O(4) quantum rotors on the cross-linked ladder

Each site of the infinite cross-linked ladder (two legs, with both diagonals in every square) has a unit vector n with 4 components, whose squared angular momentum L² has levels l(l + 2). A site has 2 leg bonds, 1 rung bond and 2 diagonal bonds.
H = ½ Σ L_i² − 3 Σ_leg n_i·n_j − ¾ Σ_rung n_i·n_j − 3 Σ_diagonal n_i·n_j.
Bound the ground-state energy per site, e.

Bounds are rounded outwards (lower ones down, upper ones up). Gaps come from the printed bounds.

Write the coupling as −(51/8)n·γn, where the matrix γ has 4/17 on leg bonds, 1/17 on rung bonds and 4/17 on diagonal bonds. Then −1 ≤ γ ≤ 1, and dropping L² gives e ≥ −51/8. Next give each bond the share |γ_ij| of its ends' kinetic energy. Its ground state is rotation invariant, and there it is |γ_ij| times the pendulum L² − (51/4) cos θ, with cos θ = n_i·n_j, which is tridiagonal on the zonal harmonics C_l, since cos θ C_l = ((l + 2)C_(l+1) + l C_(l−1))/(2l + 2). Its off-diagonal entries are negative, so putting any positive numbers in place of the C_l bounds it by the least ratio of a row's value to its C_l. Successive ratios C_l/C_(l−1) = 0.51, 0.341, 0.238, 0.174, 0.156, 1, 1, … give at least −6.511. The shares add up to ½ per site, so e ≥ −3.256.

Completing a square gives L_i² ≥ div F_i − F_i² for any tangent field F_i. For a matrix B = b(γ), let F_i be the part of (Bn)_i tangent to the sphere, and s = n_i·(Bn)_i. Then L_i² ≥ 3(B_ii − s) + s² − (Bn)_i², and s² − 3s ≥ −9/4. What is left of H is a quadratic form in unit vectors, which its extreme eigenvalue bounds, so
e ≥ (3/2) tr b − 9/8 − ½ max(b² + (51/4)γ),
with the trace taken per site and the maximum over −1 ≤ γ ≤ 1. Closed walks, with steps u = 4/17, v = 1/17 and w = 4/17, give tr γ² = 2u² + v² + 2w² = 65/289, tr γ³ = 12uvw = 192/4913, tr γ⁴ = 6u⁴ + 12u²v² + 36u²w² + v⁴ + 12v²w² + 6w⁴ ≈ 0.152 and tr γ⁵ = 120u³vw + 40uv³w + 120uvw³ ≈ 0.0437, while tr γ = 0.
b = 2.99 − 2.13γ has tr b = 2.99 and b² + (51/4)γ = 8.9401 + 0.0126γ + 4.5369γ² ≤ 13.49, so e ≥ −3.385.
b = 3.56 − 2.08γ − 1.06γ² has tr b ≈ 3.32159 and b² + (51/4)γ = 12.6736 − 2.0596γ − 3.2208γ² + 4.4096γ³ + 1.1236γ⁴ ≤ 12.927, so e ≥ −2.607.
b = 3.58 − 1.83γ − 0.91γ² − 0.55γ³ has tr b ≈ 3.35383 and b² + (51/4)γ = 12.8164 − 0.3528γ − 3.1667γ² − 0.6074γ³ + 2.8411γ⁴ + 1.001γ⁵ + 0.3025γ⁶ ≤ 12.835, so e ≥ −2.512.
The spherical model's b = √(12.75 − (51/4)γ) has tr b ≥ 3.3964 by Gauss quadrature, so e ≥ −2.406, which is the spin-wave energy less 9/8, but for rounding and the error of that quadrature.

From above, independent rotors with |ψ|² = exp(κ cos θ) have ⟨cos θ⟩ = m(κ) = I₂(κ)/I₁(κ) and energy (3/8)κm − (51/8)m². At κ = 5.9, m = 0.7590 and e ≤ −1.993. If |ψ|² is the distribution of the directions of correlated Gaussian vectors, the bound is only −1.671.

The table collects the lower bounds, by the degree of b. Gaps to −1.993 are relative to the best trial state's |e|, 1.993.
method | e ≥ | gap | seconds
single bonds | −3.256 | 63% | –
degree 1 | −3.385 | 70% | 0.004
degree 2 | −2.607 | 31% | 0.006
degree 3 | −2.512 | 26% | 0.006
degree 5 | −2.458 | 23% | 0.01
degree 8 | −2.425 | 22% | 0.05
square root | −2.406 | 21% | 0.1
So −2.406 ≤ e ≤ −1.993. Second-order perturbation theory gives −(9 + 1/2 × 9/16 + 9)/12 ≈ −1.523, above a trial state. Spin waves give −51/8 + 3/2 × 3.397 ≈ −1.28, above a trial state.

With N components, the coupling scaled as N(N − 1), and the better lower bound's gap relative to the size of the upper bound:
N | factor | e ≥ (bonds) | e ≥ (square root) | e ≤ | state | gap
2 | 1/6 | −0.583 | −0.495 | −0.393 | product | 26%
3 | 1/2 | −1.665 | −1.286 | −1.054 | product | 22%
5 | 5/3 | −5.36 | −3.86 | −3.21 | product | 20%
9 | 6 | −18.82 | −12.98 | −11.09 | Gaussian | 17%
16 | 20 | −62.01 | −41.71 | −38.23 | Gaussian | 9.1%
32 | 248/3 | −254.37 | −168.48 | −161.29 | Gaussian | 4.5%